Whole electrons as constraints: SeO⁻ as its bond stretches, (9e, 6o)

The bond length is set to r = 1.75, 3.5, 4.4 and 5.6 Å. At each point H is the Coulomb Hamiltonian of 9 electrons in the 6 active orbitals of a ²B₁ CASSCF/def2-SVP solution, with 17 inner orbitals (10 a₁, 1 a₂, 3 b₁, 3 b₂) kept full. This finite model is defined by its integrals in double precision, and its lower bounds say nothing about the continuum.

The active orbitals are rotated to diagonalize their Löwdin population on one side of the bond, A (Se), assigned to A if that exceeds ½, and made natural within each side. At 5.6 Å, A has orbitals 1, 2 and 3 of these (C2v labels):
1 (b₁): Se 4pπ
2 (b₂): Se 4pπ
3 (a₁): Se 4pσ
4 (b₂): O 2pπ
5 (a₁): O 2pσ
6 (b₁): O 2pπ

E(r) is H's lowest doublet eigenvalue, in millihartree (mEh) from −2474.335 hartree, and the stretching energy is E(5.6 Å) − E(1.75 Å). Do the density-matrix lower bounds share out fractions of an electron, and what does it buy to forbid that?

Energy bounds are rounded outwards (lower ones down, upper ones up). The gaps and percentages that follow come from the printed numbers, and are rounded up where marked ≤.

⟨H⟩ is linear in the one- and two-electron density matrices (the moments), so its minimum under conditions that every state obeys is a lower bound, here certified in interval arithmetic. The minimizing moments are called the optimum. With annihilators a, occupations n = a†a and their total N, ⟨B†B⟩ ≥ 0 for any linear combination B of monomials aa (D), a†a† (Q) or a†a (G). For aaa (T1) or a†aa (T2), the three-electron terms cancel in ⟨B†B + BB†⟩ ≥ 0. With S_z = S = 1/2, the sum rules are ⟨X(N↑ − 5)⟩ = ⟨X(N↓ − 4)⟩ = ⟨XS₊⟩ = 0 for X = 1 or a†a.

A count K, meaning a sum of occupations with integer coefficients, has integer eigenvalues, so ⟨(K − j)(K − j − 1)⟩ ≥ 0 for every whole j. This cut is linear in the moments. It says that if ⟨K⟩ has the fractional part f, then K's variance is at least f(1 − f), where G only asks for 0.

Full CI gives a numerically exact trial state Ψ, and a stretching energy of 79.91 mEh. Each lower bound below is followed by its gap to the trial energy, as a share of that. N_A counts the active electrons on A, and is listed by its mean and variance (rounded and uncertified). A ! marks a variance that no state could have.
r | E ≤ | N_A in Ψ | E ≥ by DQG | its N_A | E ≥ by DQG+T1+T2 | its N_A
1.75 Å | 0.358 | 4.368, 0.423 | −1.468 (2.3%) | 4.367, 0.404 | 0.357 (≤ 0.0013%) | 4.368, 0.423
3.5 Å | 76.696 | 4.982, 0.020 | 61.55 (19%) | 4.781, 0.010 ! | 62.96 (17%) | 4.781, 0.009 !
4.4 Å | 79.671 | 4.999, 0.001 | 57.3 (28%) | 4.762, 0.000 ! | 58.4 (27%) | 4.761, 0.000 !
5.6 Å | 80.268 | 5.000, 0.000 | 53.2 (34%) | 4.747, 0.000 ! | 54.2 (33%) | 4.745, 0.000 !
So at 5.6 Å, DQG and DQG+T1+T2 share the charge between the sides as no state or mixture of states could.

At 5.6 Å, Ψ has the leading weights |221211⟩ 1.00 (digits are occupations), and the mean occupations 2.00, 2.00, 1.00, 2.00, 1.00, 1.00. The DQG optimum has 2.00, 1.38, 1.37, 2.00, 1.13, 1.13. Another doublet lies within 1 mEh of Ψ, so a difference in occupations need not be an error. A search over coefficients 0 and ±1 now adds, one at a time, cuts that are violated by over 0.001 (n with no arrow counts both spins). Each line describes the optimum under the cuts above it, only the first few are shown, and a sum marked ≈ was taken before rounding. From DQG, each line's cut is the best of up to six tried, except an opening one for N_A.

From DQG, where E ≥ 53.2:
K = N_A = n₁ + n₂ + n₃ has the mean 1.999 + 1.377 + 1.370 ≈ 4.747 and, from its terms' variances and covariances, the variance 0.001 + 0.235 + 0.233 + 2(−0.001 + 0.000 − 0.234) ≈ 0.000, below 0.747×0.253 = 0.189 (in Ψ, 5.000 and 0.000). Imposing ⟨(K − 4)(K − 5)⟩ ≥ 0 gives E ≥ 80.267, with 99.996% of the gap closed.

From DQG+T1+T2, where E ≥ 54.2:
K = N_A = n₁ + n₂ + n₃ has the mean 4.745 and the variance 0.000, below 0.745×0.255 = 0.190 (in Ψ, 5.000 and 0.000). Imposing ⟨(K − 4)(K − 5)⟩ ≥ 0 gives E ≥ 80.267, with 99.996% of the gap closed.

At 3.5 Å, the orbitals are 1 [Se 4pπ, b₁], 2 [Se 4pπ, b₂], 3 [Se 4pσ, a₁], 4 [O 2pπ, b₂], 5 [O 2pσ, a₁] and 6 [O 2pπ, b₁], with the first 3 on A. Ψ has the leading weights |221211⟩ 0.979, |220221⟩ 0.018, |212121⟩ 0.0013, |222201⟩ 0.0012, and the mean occupations 2.00, 2.00, 0.98, 2.00, 1.02, 1.00. The DQG optimum has 1.93, 1.50, 1.36, 2.00, 1.11, 1.11.

From DQG, where E ≥ 61.55:
K = N_A = n₁ + n₂ + n₃ has the mean 1.927 + 1.496 + 1.358 ≈ 4.781 and, from its terms' variances and covariances, the variance 0.069 + 0.251 + 0.248 + 2(−0.037 − 0.031 − 0.211) ≈ 0.010, below 0.781×0.219 = 0.171 (in Ψ, 4.982 and 0.020). Imposing ⟨(K − 4)(K − 5)⟩ ≥ 0 gives E ≥ 75.938, with 95% of the gap closed.
K = n₃↑ + n₆↑ − n₃↓ − n₅↓ has the mean 0.3380 and the variance 0.2205, below 0.3380×0.6620 = 0.2238 (in Ψ, 0.3281 and 0.2209). Imposing ⟨K(K − 1)⟩ ≥ 0 gains next to nothing.

From DQG+T1+T2, where E ≥ 62.96:
K = N_A = n₁ + n₂ + n₃ has the mean 4.781 and the variance 0.009, below 0.781×0.219 = 0.171 (in Ψ, 4.982 and 0.020). Imposing ⟨(K − 4)(K − 5)⟩ ≥ 0 gives E ≥ 76.257, with 97% of the gap closed.
K = n₄ + n₅↓ + n₆ has the mean 3.2067 and the variance 0.1611, below 0.2067×0.7933 = 0.1640 (in Ψ, 3.1993 and 0.1598). Imposing ⟨(K − 3)(K − 4)⟩ ≥ 0 gives E ≥ 76.369, with 98% of the gap closed so far.

The lower bounds after a few rounds of such cuts, with the share of each gap that the cut for N_A alone closes, and that all of them close (– if the search found none violated by over 0.001, or there was no gap):
r | DQG and cuts | N_A alone | all cuts | DQG+T1+T2 and cuts | N_A alone | all cuts
1.75 Å | −1.468 (2.3%) | – | – | 0.357 (≤ 0.0013%) | – | –
3.5 Å | 75.941 (0.94%) | 95% (E ≥ 75.938) | 95% | 76.369 (0.41%) | 97% (E ≥ 76.257) | 98%
4.4 Å | 79.625 (0.058%) | 99.8% (E ≥ 79.625) | 99.8% | 79.641 (0.038%) | 99.9% (E ≥ 79.641) | 99.9%
5.6 Å | 80.267 (≤ 0.0013%) | 99.996% (E ≥ 80.267) | 99.996% | 80.267 (≤ 0.0013%) | 99.996% (E ≥ 80.267) | 99.996%

At 5.6 Å, DQG with cuts (0.3 s, the whole search included) is tighter than DQG+T1+T2 without (1.0 s). In this orbital space the stretching energy is at least 53.2 − 0.358 = 52.842 mEh by DQG, and at least 80.267 − 0.358 = 79.909 by DQG+T1+T2 and cuts.